A one-dimensional complex A₅B with contact forces

The real line holds five bosons A of mass 5 and charge −1 and one particle B of mass 1 and charge 4. H = Σpᵢ²/2mᵢ + Σgᵢⱼδ(xᵢ − xⱼ) over 15 pairs (ħ = 1), with the charges' products g(AA) = 1 and g(AB) = −4. Is A₅B stable, and where is the bottom E of its spectrum?

Decimal bounds are rounded outwards (lower ones down, upper ones up). Percentages come from the printed bounds.

A pair of reduced mass μ has the cusp exp(−κ|x|), with κ = −μg: κ(AA) = −1 × 5/2 = −5/2 and κ(AB) = 4 × 5/6 = 10/3. So AB is bound at −½ × 10/3 × 4 = −20/3.

Hall–Post: the internal kinetic energy is the sum of the pairs' relative ones with weights (mᵢ + mⱼ)/26, and each weight divides that pair's energy. Dropping the AA repulsion leaves E ≥ −5 × (20/3)/(3/13) = −1300/9 ≥ −144.4445.

Barta: E is at least the least Hψ/ψ of any positive ψ. The product ψ of the 15 cusps cancels every δ, and decays in each gap at the rate a = Σκ of the pairs spanning it. With vᵢ = −∂ᵢ ln ψ/mᵢ, the three orderings up to reflection have
ordering | a | v | Hψ/ψ = −Σ½mv²
AAAAAB | −20/3, −25/3, −5, 10/3, 50/3 | 4/3, 1/3, −2/3, −5/3, −8/3, 50/3 | −40/9 − 5/18 − 10/9 − 125/18 − 160/9 − 1250/9 = −1525/9
AAAABA | −20/3, −25/3, −5, 10/3, −20/3 | 4/3, 1/3, −2/3, −5/3, 10, −4/3 | −40/9 − 5/18 − 10/9 − 125/18 − 50 − 40/9 = −605/9
AAABAA | −20/3, −25/3, −5, −25/3, −20/3 | 4/3, 1/3, −2/3, 10/3, −1/3, −4/3 | −40/9 − 5/18 − 10/9 − 50/9 − 5/18 − 40/9 = −145/9
The least value, in AAAAAB, proves E ≥ −1525/9 ≥ −169.4445. The rate between A₂ and A₃B is −25/3, so ψ is not normalizable and is no trial state.

The v need not be a gradient. Squaring ∂ᵢ + mᵢvᵢ proves E ≥ −max Σ½mv² whenever the separation speeds of two neighbours, before and after their exchange, add up to at least −2g: −2 for AA and 8 for AB. The optimum rounds to this, with v reversed and negated in mirror images.
ordering | v | Σ½mv²
AAAAAB | 0, 0, 0, −0.38, −1.38, 8.83 | 44.10645
AAAABA | 0, −0.19, −1.19, −2.19, 4.81, 2.6 | 44.0888
AAABAA | −0.46, −1.46, −2.46, 1.54, 2.54, 1.54 | 44.2308
In AAAAAB, for instance, AA has 2 × 0 = 0, AA has 2 × (−0.38) = −0.76, AA has 2 × (−1) = −2 and AB has 10.21 − 2.21 = 8 with AAAABA. Hence E ≥ −44.2308.

For an upper bound, let the rate in a gap depend freely on the two groups that it separates: a = 3.2 for A–A₄B, 10.2 for B–A₅, 6.8 for A₂–A₃B, 10 for AB–A₄ and 9.1 for A₃–A₂B.
ordering | probability, rounded to sum to 1 | v | Σ½mv² | contacts Σga
AAAAAB | 0.1127 | −0.64, −0.72, −0.46, −0.18, −0.04, 10.2 | 54.95 | 3.2 + 6.8 + 9.1 + 10 − 40.8 = −11.7
AAAABA | 0.3591 | −0.64, −0.72, −0.46, −0.18, 6.8, 0.64 | 27.07 | 3.2 + 6.8 + 9.1 − 40 − 12.8 = −33.7
AAABAA | 0.5282 | −0.64, −0.72, −0.46, 2.3, 0.72, 0.64 | 7.814 | 3.2 + 6.8 − 36.4 − 27.2 + 3.2 = −50.4
The unrounded entries give E ≤ −19.9986, and sums of 3, 8 and 24 such functions, which lack in–out correlation between identical particles, give −20.6876, −21.0461 and −21.5130 (0.98 s).

Against E ≤ −21.5130, relative gaps are 571% for Hall–Post, 688% for Barta and 105% for the unrounded v, whose bound is −44.1337 (20 ms). Dropping the AA repulsion lowers that to −60.393.

The same bound on the fragments gives thresholds of at least −35.3038 for A + A₄B, at least −25.8398 for A₂ + A₃B, at least −16.0590 for A₃ + A₂B, −20/3 for AB + A₄ and 0 for B + A₅. The upper bound is not below the value for A + A₄B, so stability is left open.